A sum of squares for the transverse-field Ising model on an infinite sawtooth chain

Each site has a spin ½ with Pauli matrices X, Y, Z, and a string is a product of these. H is the sum of h over all shifts of the site numbers by multiples of 2. Enclose the ground-state energy per cell, e₀, for
  (a) h = −2Z₁Z₂ − 3Z₁Z₃ − 2Z₂Z₃ − 3X₁ − 3X₂
  (b) h = 4Z₁Z₂ + 2Z₁Z₃ + 4Z₂Z₃ − 2X₁ − 5X₂

Bounds are rounded outwards (lower ones down, upper ones up). Unless stated otherwise, percentages come from the rounded numbers as printed.

(a) Giving each term its own lowest eigenvalue, e₀ ≥ −13. The aim is to write the energy as a constant plus squares A†A, whose means cannot be negative. H is unchanged by shifts. Average the ground state over them, and write ≃ between operators that then have equal means. In A†A, two strings with real coefficients leave a cross term only if they commute, and a relative factor i reverses that. Take
  A₁ = 9 − 3Z₃Z₄ − 3Z₄Z₅ − 6X₄ + iZ₂Y₃ + iZ₃Y₅ − Z₁Z₄
    A₁†A₁ = 138 − 54Z₃Z₄ − 54Z₄Z₅ − 108X₄ − 18Z₁Z₄ + 18Z₃Z₅ − 6Z₂X₃Z₄ + 6Z₁Z₃ − 6Z₃Z₄X₅ + 6Z₁Z₅ ≃ 138 − 54Z₁Z₂ − 54Z₂Z₃ − 108X₂ − 18Z₁Z₄ + 24Z₁Z₃ − 6Z₂X₃Z₄ − 6Z₁Z₂X₃ + 6Z₁Z₅
  A₂ = 7 − 3Z₁Z₃ − 3Z₃Z₄ − 9X₃ − 3iZ₁Y₃ − 2iZ₂Y₃ − iZ₃Y₅ + Z₁Z₄
    A₂†A₂ = 163 − 102Z₁Z₃ − 48Z₃Z₄ − 108X₃ + 32Z₁Z₄ + 12Z₁Z₂X₃ + 12Z₂X₃Z₄ − 36Z₂Z₃ + 18Y₃Y₅ + 12Z₁Z₂ ≃ 163 − 102Z₁Z₃ − 36Z₁Z₂ − 108X₁ + 32Z₁Z₄ + 12Z₁Z₂X₃ + 12Z₂X₃Z₄ − 36Z₂Z₃ + 18Y₁Y₃
  A₃ = 3 − 3Z₁Z₃ − X₃ + iY₁Z₃
    A₃†A₃ = 20 − 18Z₁Z₃ − 6X₃ − 6X₁ − 2Y₁Y₃ ≃ 20 − 18Z₁Z₃ − 12X₁ − 2Y₁Y₃
Let W = 2A₁†A₁ + A₂†A₂ + 9A₃†A₃, and compare it with the energy term by term:
operator | coefficient in W | in 72h
Z₁Z₂ | 2·(−54) − 36 = −144 | −144
Z₁Z₃ | 2·24 − 102 + 9·(−18) = −216 | −216
Z₂Z₃ | 2·(−54) − 36 = −144 | −144
X₁ | −108 + 9·(−12) = −216 | −216
X₂ | 2·(−108) = −216 | −216
Z₁Z₄ | 2·(−18) + 32 = −4 | 0
Z₂X₃Z₄ | 2·(−6) + 12 = 0 | 0
Z₁Z₂X₃ | 2·(−6) + 12 = 0 | 0
Z₁Z₅ | 2·6 = 12 | 0
Y₁Y₃ | 18 + 9·(−2) = 0 | 0
1 | 2·138 + 163 + 9·20 = 619 | 0
So 72h ≃ W − 619 + 4Z₁Z₄ − 12Z₁Z₅. As ⟨W⟩ ≥ 0 and no string's mean exceeds 1 in size, e₀ ≥ (−619 − 4 − 12)/72 = −635/72 ≥ −8.8195.

For an upper bound, take these blocks side by side (unnormalized, with Z = 1 on ↑), repeated every two sites:
  |↑⟩ + 6|↓⟩ on site 1, with ⟨X₁⟩ = 12/37, ⟨Z₁⟩ = −35/37
  |↑⟩ + 3|↓⟩ on site 2, with ⟨X₂⟩ = 3/5, ⟨Z₂⟩ = −4/5
A term's mean is the product of its parts' means in the blocks. This gives ⟨h⟩ = −2·(−35/37)·(−4/5) − 3·(−35/37)·(−35/37) − 2·(−4/5)·(−35/37) − 3·(12/37) − 3·(3/5) ≤ −8.4844.

Hence −8.8195 ≤ e₀ ≤ −8.4844, a gap of 3.9% of the trial energy's depth below the spectrum's mean (at 0). A ring of 12 sites gives −8.512 (uncertified). Of the unrounded lower bound's slack in that ring, in shares rounded to add up, the squares in turn hold 12%, 46%, 4%, and the leftover terms 38%.

(b) Term by term, e₀ ≥ −17. Average as before. Take
  A₁ = 5 + 8Z₁Z₂ + 4Z₁Z₃ − X₁ − 6iZ₁Y₂
    A₁†A₁ = 142 + 80Z₁Z₂ + 40Z₁Z₃ − 10X₁ + 64Z₂Z₃ − 96X₂ + 12Y₁Y₂
  A₂ = 7 − 8X₃ + 4iZ₂Y₃ + 3iZ₃Y₄
    A₂†A₂ = 138 − 112X₃ + 64Z₂Z₃ − 48Y₃Y₄ ≃ 138 − 112X₁ + 64Z₂Z₃ − 48Y₁Y₂
Let W = 4A₁†A₁ + A₂†A₂:
operator | in W | in 80h
Z₁Z₂ | 4·80 = 320 | 320
Z₁Z₃ | 4·40 = 160 | 160
Z₂Z₃ | 4·64 + 64 = 320 | 320
X₁ | 4·(−10) − 112 = −152 | −160
X₂ | 4·(−96) = −384 | −400
Y₁Y₂ | 4·12 − 48 = 0 | 0
1 | 4·142 + 138 = 706 | 0
So 80h ≃ W − 706 − 8X₁ − 16X₂. Thus e₀ ≥ (−706 − 8 − 16)/80 = −73/8 = −9.125.

For an upper bound, start from the state with X₁ = X₂ = 1, repeated every two sites. With c = cos θ and s = sin θ, U = exp(iθG/2) has U†PU = cP + i·sPG if P anticommutes with G. Apply U, with all its repeats, in turn for
  G = Y₁Z₂, c₁ = 15/17, s₁ = −8/17
  G = Y₂Z₃, c₂ = 12/13, s₂ = −5/13
Only products of the fixed strings have nonzero means in the starting state, so ⟨Z₁Z₂⟩ = s₁c₂ = −96/221, ⟨Z₁Z₃⟩ = 0, ⟨Z₂Z₃⟩ = c₁s₂ = −75/221, ⟨X₁⟩ = ⟨X₂⟩ = c₁c₂ = 180/221. This gives ⟨h⟩ = 4·(−96/221) + 4·(−75/221) − 2·(180/221) − 5·(180/221) = −1944/221 ≤ −8.7963.

Hence −9.125 ≤ e₀ ≤ −8.7963, a gap of 3.7% of the trial energy's depth below the spectrum's mean (at 0). A ring of 12 sites gives −8.824. The squares hold 74%, 8%, and the leftover terms 18%.